Counting the levels of NLi⁹⁺ under −2.88 at R = 2.5

An electron in ℝ³ has H = −½Δ − 7/r_A − 3/r_B in atomic units, with A and B fixed 2.5 apart. How many states, not counting spin, lie below E = −2.88?

Intervals for energies are rounded outwards (lower ends down, upper ends up). The percentage comes from the printed numbers.

The united atom, of charge 10, has n < 25/6 there, or 1 + 4 + 9 + 16 = 30 states. The classical phase space holds 19.1. None of this is a proof.

With ξ = (r_A+r_B)/2.5, η = (r_B−r_A)/2.5 and axial angular momentum ±m, 2r_Ar_B(H + 2.88) splits into
X = −∂(ξ²−1)∂ + m²/(ξ²−1) + 9(ξ²−1) − 25ξ and Y = −∂(1−η²)∂ + m²/(1−η²) + 9(1−η²) − 10η.
Its positive prefactor keeps the number of negative directions, so each pair of eigenvalues with αᵢ + βⱼ < 0 is one level under −2.88, whose united-atom name has l = j+m and n = i+l+1. On Laguerre and Legendre series X and Y are diagonal plus squares. Dropping all squares gives αᵢ ≥ 6(2i+m+1) − m²/4 − 1375/36 and βⱼ ≥ l(l+1) − 10. Keeping the squares among the first N and L coefficients raises these floors, and setting the other coefficients to zero gives ceilings. That brackets the number of levels at each m:
N | L | m=0 | m=1 | m=2 | m≥3 | states | time
0 | 0 | 0–20 | 0–12 | 0–7 | 0–4 | 0–66 | 1 ms
2 | 3 | 5–15 | 4–9 | 1–2 | 0 | 15–37 | 4 ms
3 | 5 | 8–10 | 4 | 1 | 0 | 18–20 | 5 ms
4 | 7 | 8 | 4 | 1 | 0 | 18 | 6 ms

Here are the eigenvalues, each certified to a unit in its last place, and the last β with which each α has a negative sum. All of them grow with m, so the first empty m ends the list.
m = 0: α = −23.4, −14.8, −2.1, 13.6, …; β = −3.4, 8.0, 12.6, 17.5, 25.1, …. −23.4 pairs up to 17.5 (1sσ to 4fσ); −14.8 pairs up to 12.6 (2sσ to 4dσ); −2.1 pairs up to −3.4 (3sσ).
m = 1: α = −20.7, −9.4, 4.9, …; β = 3.4, 12.5, 17.8, 25.3, …. −20.7 pairs up to 17.8 (2pπ to 4fπ); −9.4 pairs up to 3.4 (3pπ).
m = 2: α = −17.4, −4.1, …; β = 10.4, 18.4, …. −17.4 pairs up to 10.4 (3dδ).
m = 3: α = −13.8, …; β = 18.1, …. No sum is negative.
That makes exactly 8 + 2×(4 + 1) = 18 states.

Compared with the united atom, 4sσ, 4pσ, 4pπ, 4dπ, 4dδ, 4fδ and 4fφ have risen above −2.88. The last level in is 4dσ, in [−3.21, −3.20], and the first out is 4fδ, in [−2.77, −2.76]. Phase space was 6.1% too high.

At R = 1.25, X's last terms become 2.25(ξ²−1) − 12.5ξ, and Y's 2.25(1−η²) − 5η.
m = 0: α = −15.9, −10.5, −3.8, 5.6, …; β = −1.4, 4.2, 7.6, 13.4, 21.3, …. −15.9 pairs up to 13.4 (1sσ to 4fσ); −10.5 pairs up to 7.6 (2sσ to 4dσ); −3.8 pairs up to −1.4 (3sσ).
m = 1: α = −15.5, −8.4, 0.1, …; β = 2.5, 7.6, 13.4, 21.3, …. −15.5 pairs up to 13.4 (2pπ to 4fπ); −8.4 pairs up to 7.6 (3pπ, 4dπ).
m = 2: α = −14.6, −6.1, …; β = 7.3, 13.5, 21.4, …. −14.6 pairs up to 13.5 (3dδ, 4fδ).
m = 3: α = −13.41, …; β = 13.62, …. No sum is negative.
That makes exactly 8 + 2×(5 + 2) = 22 states. From R = 2.5, the list gains 4fδ and 4dπ.

At R = 5, X's last terms become 36(ξ²−1) − 50ξ, and Y's 36(1−η²) − 20η.
m = 0: α = −41.7, −21.8, 2.5, 30.3, …; β = −7.4, 16.0, 28.9, 34.1, 42.2, …. −41.7 pairs up to 34.1 (1sσ to 4fσ); −21.8 pairs up to 16.0 (2sσ, 3pσ); 2.5 pairs up to −7.4 (3sσ).
m = 1: α = −33.0, −10.6, 15.5, …; β = 5.4, 26.5, 36.9, …. −33.0 pairs up to 26.5 (2pπ, 3dπ); −10.6 pairs up to 5.4 (3pπ).
m = 2: α = −24.0, 0.5, …; β = 18.1, 36.7, …. −24.0 pairs up to 18.1 (3dδ).
m = 3: α = −14.7, …; β = 31.0, …. No sum is negative.
That makes exactly 7 + 2×(3 + 1) = 15 states. From R = 2.5, the list loses 4fπ and 4dσ.